Bounds from closed walks for the Hubbard model on the square lattice of staggered dimers at n = 1

Spin-½ electrons move on an infinite two-dimensional lattice with sites A and B in each cell. Each cell's bonds, with the far end's cell offset in brackets, are of three types:
  α (dimers): A–B, with t = 1
  β (between dimers): B–A(1,0), B–A(0,1), with t = 0.5
  γ (between dimers): B–A(1,1), with t = 0.5
Each site has four bonds.

  H = −Σ_bonds t T_ij + Σ_sites U d_i,

with T_ij = Σ_σ (c†_iσ c_jσ + h.c.), n_i = n_i↑ + n_i↓ and d_i = n_i↑ n_i↓. Here U = 4. There is n = 1 electron per site, and e is the ground-state energy per site. What do closed walks prove about e and ⟨d⟩?

Bounds are rounded outwards (lower ones down, upper ones up). Gaps come from the printed bounds, as does the percentage after “at least”, which is rounded down.

The Langer–Mattis bound. The lattice is bipartite, with A on one side and B on the other, so averaging over particle–hole conjugation makes every ⟨n_iσ⟩ = ½. Then b_iσ = (2n_i,−σ − 1)c_iσ has {b, b†} = 1 and ⟨{c, b†}⟩ = 0, so c and b obey Pauli's principle as two orbitals would. Since d = (c†b + b†c)/4 + n_σ/2, H is quadratic in them apart from U/4 per site, and a level ε of the hopping matrix gives the block [[ε, 0.5], [0.5, 0]] for each spin. Filling the negative levels gives
  e ≥ 1 − avg √(ε² + 1),
where avg is the mean over that matrix's spectrum. The Fermi sea in a staggered magnetic field ±Δ has ⟨d_i⟩ = ¼ − m_i², m_i being its staggered shift of ⟨n_i↑⟩. With |U|m² ≥ 2Δm − Δ²/|U|,
  e ≤ 1 + Δ²/4 − avg √(ε² + Δ²).

At wave vector k the levels solve ε² − 1.75 − 1.5 cos k₁ − 1.5 cos k₂ − cos(k₁ + k₂) − 0.5 cos(k₁ − k₂) = 0. Let w count the walks of j steps to each site, weighted by the product of their t. Then Σw², averaged over the start, is M_2j = avg ε^2j.
  From A (and likewise B), by j:
    1: 1 on B; 0.5 on B(−1,−1), B(−1,0), B(0,−1). Σw² = 1.75.
    2: 1.75 on A; 0.75 on A(−1,0), A(0,−1), A(0,1), A(1,0); 0.5 on A(−1,−1), A(1,1); 0.25 on A(−1,1), A(1,−1). Σw² = 5.9375.
    3: 2.75 on B; 2.125 on B(−1,−1), B(−1,0), B(0,−1); 1 on B(0,1), B(1,0); 0.625 on B(−2,−1), B(−1,−2), B(−1,1), B(1,−1); 0.5 on B(−2,0), B(0,−2), B(1,1); 0.25 on B(−2,−2); 0.125 on B(−2,1), B(1,−2). Σw² = 25.515625.
    4: 5.9375 on A; 3.75 on 4 sites; 2.875 on A(−1,−1), A(1,1); 2 on A(−1,1), A(1,−1); 0.8125 on 4 sites; 0.75 on 4 sites; 0.375 on 4 sites; 0.25 on A(−2,−2), A(2,2); 0.0625 on A(−2,2), A(2,−2). Σw² = 31135/256.
    5: 11.125 on B; 9.59375 on 3 sites; 5.96875 on B(0,1), B(1,0); 4.46875 on 4 sites; 3.875 on B(−2,0), B(0,−2); 3.75 on B(1,1); 2.4375 on B(−2,−2); 1.59375 on B(−2,1), B(1,−2); 1.1875 on B(0,2), B(2,0); 0.875 on B(1,2), B(2,1); 0.78125 on 4 sites; 0.59375 on B(−3,0), B(0,−3); 0.5 on B(−3,−2), B(−2,−3); 0.25 on 3 sites; 0.21875 on B(−3,1), B(1,−3); 0.125 on B(−3,−3); 0.03125 on B(−3,2), B(2,−3). Σw² ≈ 614.43.
Carried on to j = 6, this gives M_2 = 1.75, M_4 = 5.9375, M_6 = 25.515625, M_8 = 31135/256, M_10 ≈ 614.43 and M_12 ≈ 3222.6. Numbers marked ≈ are rounded from exact fractions, which the later steps use.

In x = ε², the square root has negative even derivatives and positive odd ones. So Gauss's quadrature overestimates its mean, and Radau's, with an extra node at x = 0, underestimates it.
  One Gauss node, at M_2: e ≥ 1 − √(1.75 + 1) ≥ −0.6584.
  One Radau node, at M_4/M_2 = 95/28 with weight M_2²/M_4 = 49/95, and Δ = 1.7: 1 + 0.7225 − (46/95) × 1.7 − (49/95)√(95/28 + 2.89) gives e ≤ −0.3935.
More nodes are zeros of the orthogonal polynomials P_(j+1) = εP_j − a_j P_(j−1), with a_j = 1.75, 23/14, 1203/644, 140063/110676, ≈2.0087, ≈1.1647. An equation with ≈ has rounded coefficients, and the nodes solve the exact one. Each sum is of weight × square root, and its bound is certified from unrounded values.
  Gauss, to M_6: 368x² − 1936x + 1203 = 0 at 0.71989 and 4.54098; 0.73042 × 1.31145 + 0.26958 × 2.35393 ≈ 1.59248, so e ≥ −0.5925.
  Radau, to M_8, Δ = 1.6: 4812x² − 31405x + 36392 = 0 at 1.50658 and 5.01981; 0.27491 × 1.60000 + 0.53791 × 2.01658 + 0.18718 × 2.75315 ≈ 2.03993, so e ≤ −0.3999.
  Gauss, to M_10: x³ − 8.5351x² + 18.13x − 6.5665 ≈ 0 at 0.45409, 2.67490 and 5.40611; 0.56890 × 1.20586 + 0.30715 × 1.91700 + 0.12395 × 2.53103 ≈ 1.58854, so e ≥ −0.5886.
  Radau, to M_12, Δ = 1.6: x³ − 9.6998x² + 25.732x − 15.375 ≈ 0 at 0.84103, 3.27255 and 5.58625; 0.15750 × 1.60000 + 0.50585 × 1.84419 + 0.24032 × 2.41507 + 0.09633 × 2.85416 ≈ 2.04021, so e ≤ −0.4002.
Walks of 16, 24 or 32 steps give −0.5882 ≤ e ≤ −0.4002, in <0.1 s. By Radau's rule the lower formula is at most −0.5881.

Anderson's bound instead spreads one cell of H − μN over equivalent terms of an operator h on the sites A00 B00 A01 B01 A10 A11, numbered from 1, and takes its lowest level over all particle numbers. Sites are named by position, so B10 is site B of cell (1,0). The best weights, at μ = 2, round to
  h = −0.87 T_12 − 0.13 T_34 − 0.53 T_23 − 0.4 T_25 − 0.07 T_46 − 0.5 T_26 + 1.15 d_1 + 6.01 d_2 + 0.54 d_3 + 0.32 d_4 − 0.01 d_5 − 0.01 d_6 − 0.57 n_1 − 3.01 n_2 − 0.27 n_3 − 0.16 n_4 + 0.01 n_5.
With 0, 1, 2, … electrons the lowest levels are about 0.00, −3.48, −4.71, −5.04, −5.243, −5.272, −5.271, −5.270, −5.241, −5.04, −4.70, −3.47, 0.00. The proved minimum gives e ≥ [−5.2724 + 2 × 2]/2 = −0.6362. A separate certificate, not shown, has less rounded coefficients, and its own minimum over all particle numbers gives −0.6355.
Below, U varies, and the best bounds' gap is relative to |upper bound|.
U | Langer–Mattis | cluster | upper bound | gap
1 | −0.9510 | −1.0960 | −0.9146 | 4.0%
2 | −0.7946 | −0.9086 | −0.6713 | 18%
4 | −0.5882 | −0.6355 | −0.4002 | 47%
8 | −0.3744 | −0.3541 | −0.2134 | 66%
16 | −0.2085 | −0.1718 | −0.1086 | 58%
The cluster is better at U = 8 and 16. At large U the two formulas tend to −3.5/|U| and −1.75/|U|.

At U = 4, a matrix-product state of bond dimension 120 on independent strips improves the upper bound to −0.4899, so at least 47% of the gap between the two 32-step bounds lies on the upper side. Thus −0.5882 ≤ e ≤ −0.4899. The lower bound comes from walks of 32 steps, by a separate certificate that is not shown. Since e is concave in U with slope ⟨d⟩, the chord to U = 8 gives ⟨d⟩ ≥ (−0.3541 + 0.4899)/4 ≥ 0.033, and that to U = 2 gives ⟨d⟩ ≤ (−0.4899 + 0.7946)/2 ≤ 0.153. Uncertified, the lower formula's slope is 0.079, and the best trial state has 0.087.